From DQ towards DQG, one inequality at a time: HCP⁻ with C–P at 2.4 Å, (7e, 6o)

The model geometry is Cs, with these bond lengths in Å: C–P 1.64; C–H 1.12. Angle: H–C–P 126°. From there C–P is set to 2.4 Å, the pieces moving rigidly. H is the Coulomb Hamiltonian of 7 electrons in the 6 natural orbitals of a ²A′ CASSCF/cc-pVDZ solution, with 8 inner orbitals (7 a′, 1 a″) kept full. This finite model is defined by its integrals in double precision, and its lower bounds say nothing about the continuum.

Orbitals (Cs labels; main atomic weights):
1 (a′): σ(C–P); C 2s 39%, C 2p 32%
2 (a′): in-plane π(C–P); P 3p 57%, C 2p 40%
3 (a″): π(C–P); P 3p 63%, C 2p 36%
4 (a′): in-plane π*(C–P); P 3p 71%, C 2p 21%
5 (a″): π*(C–P); C 2p 63%, P 3p 36%
6 (a′): σ*(C–P); C 2p 46%, P 3p 44%

The determinant Φ with occupations |222100⟩ and unpaired spins up lies at −378.9027 hartree. E is H's lowest doublet eigenvalue, in millihartree (mEh) from there, and −E will be called the correlation energy. Starting from the DQ lower bound, how much does each short violated inequality of type G buy?

Energy bounds are rounded outwards (lower ones down, upper ones up). The gaps and percentages that follow come from the printed numbers.

⟨H⟩ is linear in the one- and two-electron density matrices (the moments), so its minimum under conditions that every state obeys is a lower bound, here certified in interval arithmetic. The minimizing moments are called the optimum. With annihilators a, occupations n = a†a and their total N, ⟨B†B⟩ ≥ 0 for any linear combination B of monomials aa (D), a†a† (Q) or a†a (G). With S_z = S = 1/2, the sum rules are ⟨X(N↑ − 4)⟩ = ⟨X(N↓ − 3)⟩ = ⟨XS₊⟩ = 0 for X = 1 or a†a.

Full CI (108 ²A′ functions) gives a state Ψ with the leading weights |222100⟩ 0.759, |220120⟩ 0.084, |211210⟩ 0.032, |211111⟩ 0.024, |121210⟩ 0.013, |202102⟩ 0.011 and occupations 1.941, 1.851, 1.703, 1.068, 0.308, 0.129. Another doublet lies only about 29 mEh higher, so an optimum may resemble a mixture of states more than Ψ. Ψ proves E ≤ −137.49 and is numerically exact, so a lower bound's gap to that is its own slack. DQ gives E ≥ −746.2, a gap of 443% of the correlation energy, and DQG gives E ≥ −152.40 (11%, in 0.2 s). Each step below finds a few monomials that expose a violation in the last optimum, imposes the condition on all their combinations (a small block of its matrix), and minimizes again. Progress is given as a share of the way from DQ to DQG. Moments are uncertified, and those of the DQ optimum include the occupations 1.524, 1.334, 1.218, 1.256, 0.864, 0.804.

Step 1. The optimum violates G on orbitals 2 [in-plane π(C–P)], 3 [π(C–P)], 5 [π*(C–P)] and 6 [σ*(C–P)]. Take B₁ = a†₅↑a₆↑ and B₂ = a†₃↓a₂↓.
rounded mean of | Ψ | DQ
B₁†B₁ = (1−n₅↑)n₆↑ = n₆↑ − n₅↑n₆↑ | 0.057 | 0.067
B₂†B₂ = n₂↓(1−n₃↓) = n₂↓ − n₂↓n₃↓ | 0.126 | 0.049
B₁†B₂ = a†₆↑a₅↑a†₃↓a₂↓ = a†₃↓a†₆↑a₅↑a₂↓ | 0.032 | 0.224
In the last column the cross term's size exceeds the Cauchy–Schwarz limit √(0.067×0.049) = 0.057. For B = B₁ − B₂, ⟨B†B⟩ = 0.067 + 0.049 − 2×0.224 = −0.332, against 0.119 in Ψ. Then E ≥ −745.3, up by 0.9, and 0.2% of the way.

Step 2. The optimum violates G on orbitals 1 [σ(C–P)], 2 [in-plane π(C–P)], 3 [π(C–P)], 4 [in-plane π*(C–P)], 5 [π*(C–P)] and 6 [σ*(C–P)]. Take B₁ = a†₄↓a₂↓, B₂ = a†₁↓a₆↓ and B₃ = a†₃↑a₅↑.
rounded mean of | Ψ | after step 1
B₁†B₁ = n₂↓(1−n₄↓) = n₂↓ − n₂↓n₄↓ | 0.880 | 0.577
B₂†B₂ = (1−n₁↓)n₆↓ = n₆↓ − n₁↓n₆↓ | 0.017 | 0.361
B₃†B₃ = (1−n₃↑)n₅↑ = n₅↑ − n₃↑n₅↑ | 0.145 | 0.337
B₁†B₂ = a†₂↓a₄↓a†₁↓a₆↓ = −a†₁↓a†₂↓a₆↓a₄↓ | 0.050 | 0.485
B₁†B₃ = a†₂↓a₄↓a†₃↑a₅↑ = a†₂↓a†₃↑a₅↑a₄↓ | −0.133 | −0.221
B₂†B₃ = a†₆↓a₁↓a†₃↑a₅↑ = −a†₃↑a†₆↓a₅↑a₁↓ | −0.011 | 0.211
For B = B₁ − B₂ + B₃, the last column gives ⟨B†B⟩ = 0.577 + 0.361 + 0.337 − 2×0.485 − 2×0.221 − 2×0.211 = −0.559, against 0.698 in Ψ. Then E ≥ −744.4, up by 0.9, and 0.3% of the way.

Step 3. The optimum violates G on orbitals 2 [in-plane π(C–P)], 4 [in-plane π*(C–P)] and 6 [σ*(C–P)]. Take B₁ = a†₂↑a₆↓ and B₂ = a†₄↑a₆↓.
rounded mean of | Ψ | after step 2
B₁†B₁ = (1−n₂↑)n₆↓ = n₆↓ − n₂↑n₆↓ | 0.020 | 0.218
B₂†B₂ = (1−n₄↑)n₆↓ = n₆↓ − n₄↑n₆↓ | 0.005 | −0.015
B₁†B₂ = −n₆↓a†₄↑a₂↑ | 0.009 | 0.162
The last column's −0.015 for B₂ is already impossible, and the cross term makes it worse. For B = B₁ − B₂, ⟨B†B⟩ = 0.218 − 0.015 − 2×0.162 = −0.121, against 0.007 in Ψ. Then E ≥ −744.2, up by 0.2, and 0.3% of the way.

Step 4. The optimum violates G on orbitals 1 [σ(C–P)], 3 [π(C–P)], 5 [π*(C–P)] and 6 [σ*(C–P)]. Take B₁ = a†₅↑a₆↑ and B₂ = a†₃↓a₁↓.
rounded mean of | Ψ | after step 3
B₁†B₁ = (1−n₅↑)n₆↑ = n₆↑ − n₅↑n₆↑ | 0.057 | 0.102
B₂†B₂ = n₁↓(1−n₃↓) = n₁↓ − n₁↓n₃↓ | 0.140 | 0.015
B₁†B₂ = a†₆↑a₅↑a†₃↓a₁↓ = a†₃↓a†₆↑a₅↑a₁↓ | 0.016 | 0.132
In the last column the cross term's size exceeds the Cauchy–Schwarz limit √(0.102×0.015) = 0.039. For B = B₁ − B₂, ⟨B†B⟩ = 0.102 + 0.015 − 2×0.132 = −0.147, against 0.165 in Ψ. Then E ≥ −744.0, up by 0.2, and 0.4% of the way.

Step 5. The optimum violates G on orbitals 2 [in-plane π(C–P)], 3 [π(C–P)], 5 [π*(C–P)] and 6 [σ*(C–P)]. Take B₁ = a†₅↓a₃↓, B₂ = a†₃↑a₅↑ and B₃ = a†₂↓a₆↓.
rounded mean of | Ψ | after step 4
B₁†B₁ = n₃↓(1−n₅↓) = n₃↓ − n₃↓n₅↓ | 0.842 | 0.606
B₂†B₂ = (1−n₃↑)n₅↑ = n₅↑ − n₃↑n₅↑ | 0.145 | 0.345
B₃†B₃ = (1−n₂↓)n₆↓ = n₆↓ − n₂↓n₆↓ | 0.038 | 0.316
B₁†B₂ = a†₃↓a₅↓a†₃↑a₅↑ = a†₃↑a†₃↓a₅↓a₅↑ | −0.273 | −0.358
B₁†B₃ = a†₃↓a₅↓a†₂↓a₆↓ = −a†₂↓a†₃↓a₆↓a₅↓ | 0.053 | 0.299
B₂†B₃ = a†₅↑a₃↑a†₂↓a₆↓ = −a†₂↓a†₅↑a₆↓a₃↑ | −0.023 | 0.184
For B = B₁ + B₂ − B₃, the last column gives ⟨B†B⟩ = 0.606 + 0.345 + 0.316 − 2×0.358 − 2×0.299 − 2×0.184 = −0.415, against 0.419 in Ψ. Then E ≥ −743.3, up by 0.7, and 0.5% of the way.

Step 6. The optimum violates G on orbitals 1 [σ(C–P)], 2 [in-plane π(C–P)], 4 [in-plane π*(C–P)] and 6 [σ*(C–P)]. Take B₁ = a†₆↑a₁↓, B₂ = a†₂↑a₄↓ and B₃ = a†₂↑a₁↓.
rounded mean of | Ψ | after step 5
B₁†B₁ = n₁↓(1−n₆↑) = n₁↓ − n₁↓n₆↑ | 0.905 | 0.447
B₂†B₂ = (1−n₂↑)n₄↓ = n₄↓ − n₂↑n₄↓ | 0.032 | 0.142
B₃†B₃ = n₁↓(1−n₂↑) = n₁↓ − n₁↓n₂↑ | 0.054 | 0.078
B₁†B₂ = a†₁↓a₆↑a†₂↑a₄↓ = −a†₁↓a†₂↑a₆↑a₄↓ | 0.045 | 0.240
B₁†B₃ = −n₁↓a†₂↑a₆↑ | 0.022 | −0.178
B₂†B₃ = (1 − n₂↑)a†₄↓a₁↓ | 0.000 | 0.065
For B = B₁ − B₂ + B₃, the last column gives ⟨B†B⟩ = 0.447 + 0.142 + 0.078 − 2×0.240 − 2×0.178 − 2×0.065 = −0.299, against 0.945 in Ψ. Then E ≥ −743.0, up by 0.3, and 0.5% of the way.

Step 7. The optimum violates G on orbitals 2 [in-plane π(C–P)], 3 [π(C–P)], 5 [π*(C–P)] and 6 [σ*(C–P)]. Take B₁ = a†₂↑a₃↓ and B₂ = a†₆↑a₅↓.
rounded mean of | Ψ | after step 6
B₁†B₁ = (1−n₂↑)n₃↓ = n₃↓ − n₂↑n₃↓ | 0.031 | 0.124
B₂†B₂ = n₅↓(1−n₆↑) = n₅↓ − n₅↓n₆↑ | 0.104 | 0.082
B₁†B₂ = a†₃↓a₂↑a†₆↑a₅↓ = a†₃↓a†₆↑a₅↓a₂↑ | 0.018 | −0.181
In the last column the cross term's size exceeds the Cauchy–Schwarz limit √(0.124×0.082) = 0.101. For B = B₁ + B₂, ⟨B†B⟩ = 0.124 + 0.082 − 2×0.181 = −0.156, against 0.171 in Ψ. Then E ≥ −742.7, up by 0.3, and 0.6% of the way.

Step 8. The optimum violates G on orbitals 1 [σ(C–P)], 2 [in-plane π(C–P)], 3 [π(C–P)], 4 [in-plane π*(C–P)], 5 [π*(C–P)] and 6 [σ*(C–P)]. Take B₁ = a†₆↓a₂↓, B₂ = a†₁↓a₄↓ and B₃ = a†₃↑a₅↑.
rounded mean of | Ψ | after step 7
B₁†B₁ = n₂↓(1−n₆↓) = n₂↓ − n₂↓n₆↓ | 0.897 | 0.558
B₂†B₂ = (1−n₁↓)n₄↓ = n₄↓ − n₁↓n₄↓ | 0.023 | 0.332
B₃†B₃ = (1−n₃↑)n₅↑ = n₅↑ − n₃↑n₅↑ | 0.145 | 0.314
B₁†B₂ = a†₂↓a₆↓a†₁↓a₄↓ = a†₁↓a†₂↓a₆↓a₄↓ | −0.050 | −0.395
B₁†B₃ = a†₂↓a₆↓a†₃↑a₅↑ = −a†₂↓a†₃↑a₆↓a₅↑ | 0.077 | 0.225
B₂†B₃ = a†₄↓a₁↓a†₃↑a₅↑ = −a†₃↑a†₄↓a₅↑a₁↓ | −0.011 | 0.134
For B = B₁ + B₂ − B₃, the last column gives ⟨B†B⟩ = 0.558 + 0.332 + 0.314 − 2×0.395 − 2×0.225 − 2×0.134 = −0.304, against 0.833 in Ψ. Then E ≥ −742.0, up by 0.7, and 0.7% of the way.

Step 9. The optimum violates G on orbitals 1 [σ(C–P)] and 3 [π(C–P)]. Take B₁ = a†₁↓a₃↓ and B₂ = a†₁↑a₃↑.
rounded mean of | Ψ | after step 8
B₁†B₁ = (1−n₁↓)n₃↓ = n₃↓ − n₁↓n₃↓ | 0.029 | 0.025
B₂†B₂ = (1−n₁↑)n₃↑ = n₃↑ − n₁↑n₃↑ | 0.019 | 0.023
B₁†B₂ = a†₃↓a₁↓a†₁↑a₃↑ = −a†₁↑a†₃↓a₃↑a₁↓ | 0.010 | −0.069
In the last column the cross term's size exceeds the Cauchy–Schwarz limit √(0.025×0.023) = 0.024. For B = B₁ + B₂, ⟨B†B⟩ = 0.025 + 0.023 − 2×0.069 = −0.090, against 0.068 in Ψ. Then E ≥ −741.7, up by 0.3, and 0.8% of the way.

Step 10. The optimum violates G on orbitals 1 [σ(C–P)], 2 [in-plane π(C–P)], 3 [π(C–P)], 4 [in-plane π*(C–P)], 5 [π*(C–P)] and 6 [σ*(C–P)]. Take B₁ = a†₄↓a₁↓, B₂ = a†₃↓a₅↓ and B₃ = a†₂↓a₆↓.
rounded mean of | Ψ | after step 9
B₁†B₁ = n₁↓(1−n₄↓) = n₁↓ − n₁↓n₄↓ | 0.902 | 0.525
B₂†B₂ = (1−n₃↓)n₅↓ = n₅↓ − n₃↓n₅↓ | 0.125 | 0.388
B₃†B₃ = (1−n₂↓)n₆↓ = n₆↓ − n₂↓n₆↓ | 0.038 | 0.311
B₁†B₂ = a†₁↓a₄↓a†₃↓a₅↓ = a†₁↓a†₃↓a₅↓a₄↓ | 0.029 | 0.316
B₁†B₃ = a†₁↓a₄↓a†₂↓a₆↓ = a†₁↓a†₂↓a₆↓a₄↓ | −0.050 | −0.363
B₂†B₃ = a†₅↓a₃↓a†₂↓a₆↓ = −a†₂↓a†₅↓a₆↓a₃↓ | −0.040 | 0.039
For B = B₁ − B₂ + B₃, the last column gives ⟨B†B⟩ = 0.525 + 0.388 + 0.311 − 2×0.316 − 2×0.363 − 2×0.039 = −0.212, against 0.987 in Ψ. Then E ≥ −741.4, up by 0.3, and 0.8% of the way.

Some later steps, taken in the same way:
step | type | the block's lowest eigenvalue | E ≥ | of the way | gap over −E
15 | G | −0.057 | −740.3 | 1.0% | 438%
20 | G | −0.052 | −738.8 | 1.2% | 437%
30 | G | −0.027 | −737.8 | 1.4% | 437%
40 | G | −0.026 | −736.4 | 1.7% | 436%

At step 10, withdrawing the block of step 1, 2, 3, 4, 5, 6, 7, 8, 9 or 10 would cost 0.1, 0.8, 0.5, 0.2, 0.8, 1.0, 0.4, 0.3, 0.4 or 0.3 mEh. After step 40, the whole matrix still has an eigenvalue of −1.3 in G.